Young-diagram inequalities for the SU(3) chain of linked pentagons

For each n ∈ ℤ, the sites aₙ, bₙ, cₙ, dₙ and fₙ have three states (colours), P swaps two sites, and

H = Σₙ [4 [P(aₙ, bₙ) + P(bₙ, dₙ) + P(dₙ, fₙ) + P(aₙ, cₙ) + P(cₙ, fₙ)] + P(fₙ, aₙ₊₁)].

Bound the ground-state energy per cell, e, in exact rationals.

Bounds and percentage ranges are rounded outwards (lower ends down, upper ends up), but values after ≈ are rounded to the nearest. The gap and percentages come from the printed bounds.

Averaged over n, let x = ⟨P(aₙ, bₙ) + P(dₙ, fₙ)⟩/2, y = ⟨P(bₙ, dₙ)⟩, z = ⟨P(aₙ, cₙ) + P(cₙ, fₙ)⟩/2 and u = ⟨P(fₙ, aₙ₊₁)⟩, so that e = 8x + 4y + 8z + u. A block here is two groups of sites, with one coupling inside each and one between them. The sum P(A) of all swaps in a group equals Σ(column − row) over the boxes of its Young diagram, which has at most three rows and is written by row lengths. The swaps across are P(A; B) = P(A ∪ B) − P(A) − P(B), and α⊗β → γ gives the diagrams of A, B and A ∪ B. A block's lowest level, averaged over its images under the lattice's symmetries, is a linear inequality on the means, and a linear program combines these.

Single bonds give x ≥ −1, y ≥ −1, z ≥ −1 and u ≥ −1, so e ≥ −8 − 4 − 8 − 1 = −21. Such blocks of three gain nothing in x, y, z and u alone.

Blocks of four sites:
- P(c₁, d₁, a₂; f₁) is least for [21]⊗[1] → [211], at −2 − 0 = −2, so x + z + u ≥ −2 (the last optimum had −3).
Then e = 7x + (x + z + u) + 4y + 7z ≥ −7 − 2 − 4 − 7 = −20. An optimal point is x = −1, y = −1, z = −1, u = 0. Such blocks of five or six gain nothing in x, y, z and u alone.

Bring in the uncoupled p = ⟨P(bₙ, cₙ) + P(cₙ, dₙ)⟩/2, which must cancel in the end:
- P(a₁, d₁; b₁, c₁) is least for [11]⊗[2] → [211], at −2 + 1 − 1 = −2, tied with [2]⊗[11] → [211] and [2]⊗[2] → [22], so x + y + z + p ≥ −2.
- 2P(b₁, c₁; a₁) − P(b₁, c₁) is least for [11]⊗[1] → [111], at 2(−3 + 1) − (−1) = −3, tied with [2]⊗[1] → [21], so 2x + 2z − p ≥ −3.
Then e = (7/3)(x + y + z + p) + (x + z + u) + (7/3)(2x + 2z − p) + (5/3)y ≥ −14/3 − 2 − 7 − 5/3 = −46/3 ≈ −15.3333. An optimal point is x = −1/3, y = −1, z = −1, u = −2/3, p = 1/3.

Bring in the uncoupled q = ⟨P(aₙ, dₙ) + P(bₙ, fₙ)⟩/2 and r = ⟨P(aₙ, fₙ)⟩, which must cancel in the end:
- P(a₁, b₁, c₁, d₁, f₁) is least in [221], at −1 − 2 + 1 = −2, so 2x + y + 2z + 2p + 2q + r ≥ −2.
- 3P(b₁, c₁, d₁; a₁, f₁) + P(b₁, c₁, d₁) + 3P(a₁, f₁) is least for [21]⊗[11] → [221], at 3(−2 − 0 + 1) + 0 + 3×(−1) = −6, tied with [21]⊗[2] → [221] and [3]⊗[11] → [311], so 6x + y + 6z + 2p + 6q + 3r ≥ −6.
- 2P(a₁, d₁; b₁) − P(a₁, d₁) is least for [11]⊗[1] → [111], at 2(−3 + 1) − (−1) = −3, tied with [2]⊗[1] → [21], so 2x + 2y − q ≥ −3.
- 2P(a₁, f₁; c₁) − P(a₁, f₁) is least for [11]⊗[1] → [111], at 2(−3 + 1) − (−1) = −3, tied with [2]⊗[1] → [21], so 4z − r ≥ −3.
Then e = (3/20)(2x + y + 2z + 2p + 2q + r) + (1/4)(6x + y + 6z + 2p + 6q + 3r) + (9/5)(2x + 2y − q) + (x + z + u) + (4/5)(2x + 2z − p) + (9/10)(4z − r) ≥ −3/10 − 3/2 − 27/5 − 2 − 12/5 − 27/10 = −143/10 = −14.3. An optimal point is x = −7/10, y = −4/5, z = −3/5, u = −7/10, p = 2/5, q = 0, r = 3/5.

All two-group blocks of up to six among seven consecutive sites (ordered a₁, b₁, c₁, d₁, f₁, a₂, …), with 18 unknowns, give e ≥ −113/8 = −14.125 from 9 inequalities, a separate certificate that is not printed. The uncoupled p, q and r were picked with hindsight, by trying subsets of the means in this program's certificate.

From above, take products of antisymmetrized blocks. A swap is −1 inside one, and between blocks its mean is the chance of equal colours. Periods of 1 and 2 cells were searched.
- Single sites, repeated every cell: give colour 1 to a₁, d₁, colour 2 to b₁, c₁ and colour 3 to f₁. Then x = 0, y = 0, z = 0 and u = 0, so e ≤ 0.
- Pairs, repeated every cell: antisymmetrize b₁d₁ in colours {1, 2} and c₁f₁ in colours {1, 2}; give colour 3 to a₁. Then x = (0 + 1/2)/2 = 1/4, y = −1, z = (0 − 1)/2 = −1/2 and u = 0, so e ≤ −6.
- Up to three sites, repeated every two cells: antisymmetrize a₁b₁ in colours {1, 2}, c₁d₁f₁ in a singlet, a₂b₂c₂ in a singlet and d₂f₂ in colours {1, 3}. Then x = −1, y = 1/3, z = (2×1/3 − 2×1)/4 = −1/3 and u = (1/3 + 1/4)/2 = 7/24, so e ≤ −217/24 ≈ −9.0417.

Numerically, weighted clusters of 9 sites certify e ≥ −13.164 (0.3 s for the best cluster tried), and a matrix-product state of bond dimension 32 certifies e ≤ −12.877 (3 s). The gap between the rational bounds −113/8 (from all two-group blocks) and −217/24 is 5.08, about 26% of the best upper bound's depth below the infinite-temperature energy of 7. By the numerical bounds, the rational lower bound's own error is 18 to 25% of that gap.

The matrix-product state has x = −0.6658, y = −0.7387, z = −0.5709, u = −0.0288, p = 0.3218, q = 0.0621 and r = 0.4814 (uncertified). Its excess over −143/10 is the sum of each inequality's slack times its multiplier:

inequality | slack | multiplier | product
2x + y + 2z + 2p + 2q + r ≥ −2 | 0.0371 | 3/20 | 0.0056
6x + y + 6z + 2p + 6q + 3r ≥ −6 | 0.3015 | 1/4 | 0.0754
2x + 2y − q ≥ −3 | 0.1289 | 9/5 | 0.2320
x + z + u ≥ −2 | 0.7345 | 1 | 0.7345
2x + 2z − p ≥ −3 | 0.2048 | 4/5 | 0.1638
4z − r ≥ −3 | 0.2350 | 9/10 | 0.2115

These products, from the rounded means, add up to 1.4228.

With coupling J on the u bonds, e = 8x + 4y + 8z + Ju. Leaving out the uncoupled pairs, the inequalities above give:

J | optimal x, y, z, u | e ≥
0 to 8 | −1, −1, −1, 0 | −20
8 to 16 | −1, −1, 0, −1 | −12 − J